The second electron miniband of an InAs/InP superlattice with three layers in 8.5 nm

At zero in-plane momentum, an electron's envelope u(z) has H = −(d/dz) p (d/dz) + V, with p = (38.1/m) meV nm² for a relative mass m. These model layers repeat without end:

layer | material | d (nm) | V (meV) | m
1 | InP | 1.5 | 600 | 0.08
2 | InAs | 3.5 | 0 | 0.023
3 | InAs0.5P0.5 | 3.5 | 300 | 0.05

Enclose miniband 2 for all Bloch vectors, in meV.

All bounds are rounded outwards (lower ones down, upper ones up). Widths, gaps and percentages come from the printed bounds.

A free (Neumann) cut lets u jump, so it can only lower the levels. A hard (Dirichlet) one forces u = 0, and can only raise them. Neither leaves any dependence on the Bloch vector. Cutting all three interfaces leaves boxes with levels V + p(jπ/d)², from j = 0 if free and j = 1 if hard. Here p ≈ 476.25, 1656.5, 762.00 and pπ²/d² ≈ 2089.1, 1334.6, 613.93. Rounded outwards, the free levels start 0, 300, 600 and the hard ones 914, 1335, 2690.

Each level is certified by a count. A layer's solution with end values u and w gives ⟨H − E⟩ = a(u² + w²) − 2buw, where q = √(|E − V|/p), a = pq cot qd and b = pq/sin qd (hyperbolic if E < V). Adding these forms gives an exact Schur complement, a cyclic matrix in which neighbouring interfaces couple by −b (the last by +b if u is antiperiodic). So the levels below E number Σ ⌊qd/π⌋, over layers with E > V, plus that matrix's negative pivots (Wittrick–Williams).

By Floquet theory the bottom of miniband 2 is the second antiperiodic level. At E = 501.3, with p and q unrounded in the later columns:

layer | E − V | q | qd | a | b
1 | −98.7 | 0.4552 | 0.683 | 365.38 | 294.10
2 | 501.3 | 0.5501 | 1.925 | −337.39 | 971.72
3 | 201.3 | 0.5140 | 1.799 | −90.93 | 402.07

From the interface before layer 1, the diagonal is 274.45, 27.99, −428.32 and the corner entry 402.07. These rounded entries have pivots 274, −287, 1.3, of the same signs as the exact ones, so the count is 0 + 1 = 1 and the bottom is above 501.3.

The top of miniband 2 is the second periodic level. At E = 647.1:

layer | E − V | q | qd | a | b
1 | 47.1 | 0.3145 | 0.472 | 293.593 | 329.588
2 | 647.1 | 0.6250 | 2.188 | −734.056 | 1269.163
3 | 347.1 | 0.6749 | 2.362 | −520.507 | 731.723

From the interface before layer 1, the diagonal is −226.914, −440.463, −1254.563 and the corner entry −731.723. These rounded entries have pivots −227, 38.3, −8.0, of the same signs as the exact ones, so the count is 0 + 2 = 2 and the top is below 647.1.

Bisecting on the same count gives the levels for each choice of cut:

cut at | bottom ≥ | top ≤ | excess over the last row's width | time
every interface | 300 | 1335 | 610% | –
middle of layer 1 only | 480 | 657 | 21% | 34 ms on average
middle of layer 2 only | 214 | 940 | 398% | –
middle of layer 3 only | 451 | 895 | 205% | –
no cut | 501.32 | 647.09 | – | 30 ms

The free cut in layer 1 loses about 21 at the bottom. Adding γu² just after it and subtracting γu² just before it changes nothing in the uncut crystal, but makes the bound 496.17 at γ = −98, 501.32 at γ = −200 and 477.45 at γ = −390 meV nm. These γ are chosen from the uncut crystal's edge state, as about half, once and twice its p(du/dz)/u ≈ −197 there.

With no cut, the bottom is also at most 501.33 and the top at least 647.08, so the width lies in [145.75, 145.77]. Miniband 1 ends in [200.71, 200.72], so the gap below lies in [300.60, 300.62]. Miniband 3 starts in [939.50, 939.51], so the gap above lies in [292.41, 292.43].